HeH²⁺ in a hard spheroid

Let r₁ and r₂ be the distances from z = −2 and z = 2 on the axis. An electron is kept to r₁ + r₂ < 6, with ψ = 0 on the boundary and H = −½∇² − 1/r₁ − 2/r₂, in atomic units. Enclose E, the lowest level with L_z = 2, in the 3D continuum.

Bounds are rounded outwards (lower ones down, upper ones up), as are the least and greatest ratios before they are added. Gaps come from the printed numbers.

Removing the wall and merging the charges gives E ≥ −1/2.

With ξ, η = (r₁ ± r₂)/4 and ψ = (x + iy)² f(ξ)g(η), 2r₁r₂(H − ε)ψ/ψ = α(ξ) + β(η), where
  αf = (1 − ξ²)f″ − 6ξf′ − (8εξ² + 12ξ)f,
  βg = (η² − 1)g″ + 6ηg′ + (8εη² − 4η)g.
For positive f and g that vanish at the wall, min α + min β ≥ 0 proves E ≥ ε, and max α + max β ≤ 0 proves E ≤ ε, since (H − ε)ψ/ψ then has one sign (Barta). Put ξ = 1 + ½t in f and η = 1 − 2t in g, with derivatives in t from now on. When a quotient's numerator and denominator are expanded in t^j(1 − t)^(n − j), it is a weighted mean of the ratios of their coefficients.

At ε = 1.6:
  αf = −(4t + t²)f″ − (12 + 6t)f′ − (24.8 + 18.8t + 3.2t²)f, and a finite α needs f″(1) = −(18/5)f′(1),
  f = (1 − t)(39 − 40t + 11t²) = 39 − 79t + 51t² − 11t³,
  α = (−19.2 + 48.8t + 90.4t² − 78.8t³ − 35.2t⁴)/(39 − 40t + 11t²),
  with ratios −19.2/39 ≈ −0.492, −28/116 ≈ −0.241, 121.6/125 ≈ 0.973, 171.6/58 ≈ 2.959, 6/10 ≈ 0.600.
  βg = −(t − t²)g″ − (3 − 6t)g′ + (8.8 − 43.2t + 51.2t²)g,
  g = 3 + 7t − 7t² − 10t³ + 4t⁴ + 8t⁵ − 4t⁶,
  β = (5.4 + 30t − 158.4t² + 236.8t³ − 27.2t⁴ − 22.4t⁵ − 440t⁶ + 582.4t⁷ − 204.8t⁸)/(3 + 7t − 7t² − 10t³ + 4t⁴ + 8t⁵ − 4t⁶),
  with ratios 5.4/3 ≈ 1.800, 73.2/31 ≈ 2.361, 202.8/126 ≈ 1.610, 218.8/263 ≈ 0.832, 208.8/304 ≈ 0.687, 421.2/197 ≈ 2.138, 102.8/70 ≈ 1.469, 13.2/13 ≈ 1.015, 1.8/1 ≈ 1.800.
Since −0.50 + 0.68 > 0, E ≥ 1.6.

At ε = 2:
  αf = −(4t + t²)f″ − (12 + 6t)f′ − (28 + 22t + 4t²)f,
  f = (1 − t)(20 − 21t + 6t²) = 20 − 41t + 27t² − 6t³,
  α = (−68 + 22t + 70t² − 48t³ − 24t⁴)/(20 − 21t + 6t²),
  with ratios −68/20 ≈ −3.400, −250/59 ≈ −4.237, −272/63 ≈ −4.317, −114/29 ≈ −3.931, −48/5 ≈ −9.600.
  βg = −(t − t²)g″ − (3 − 6t)g′ + (12 − 56t + 64t²)g,
  g = 3 + 10t − 5t² − 23t³ + 9t⁴ + 15t⁵ − 8t⁶,
  β = (6 + 52t − 153t² − 124t³ + 875t⁴ − 662t⁵ − 888t⁶ + 1408t⁷ − 512t⁸)/(3 + 10t − 5t² − 23t³ + 9t⁴ + 15t⁵ − 8t⁶),
  with ratios 6/3 ≈ 2.000, 100/34 ≈ 2.941, 379/149 ≈ 2.544, 386/325 ≈ 1.188, 200/379 ≈ 0.528, 694/239 ≈ 2.904, 101/80 ≈ 1.263, 20/14 ≈ 1.429, 2/1 ≈ 2.000.
Since −3.40 + 2.95 < 0, E ≤ 2.

Polynomials fitted to flatten α and β do better, and are checked exactly. Numerical solutions guide the fits and each ε. The ranges are taken at ε ≈ E, and gaps are relative to the rise 2.27 above the free level for charge 3.
degree | range of α | range of β | lower | upper | relative gap | seconds
2 | 37 | 6.2 | 0.6 | 5.2 | 2.0 | 0.2
3 | 1.2 | 2.7 | 1.57 | 2.01 | 0.19 | 0.2
4 | 0.43 | 0.96 | 1.71 | 1.86 | 0.066 | 0.2
6 | 8.4e-4 | 0.067 | 1.7667 | 1.7732 | 0.0029 | 0.1
8 | 8.4e-7 | 0.0028 | 1.76967 | 1.76994 | 1.2e-4 | 0.2
11 | 3.1e-10 | 6.7e-6 | 1.76980517 | 1.76980580 | 2.8e-7 | 0.2
15 | 1.5e-14 | 1.2e-9 | 1.76980548568 | 1.76980548580 | 5.3e-11 | 0.3
α and β approach the separation constants −1.522 and 1.522 (uncertified).

Scaling the wall and both foci together:
focus's z | lower | upper
1.4 | 4.44099 | 4.44100
1.8 | 2.35317 | 2.35318
2 | 1.76980 | 1.76981
2.8 | 0.61944 | 0.61945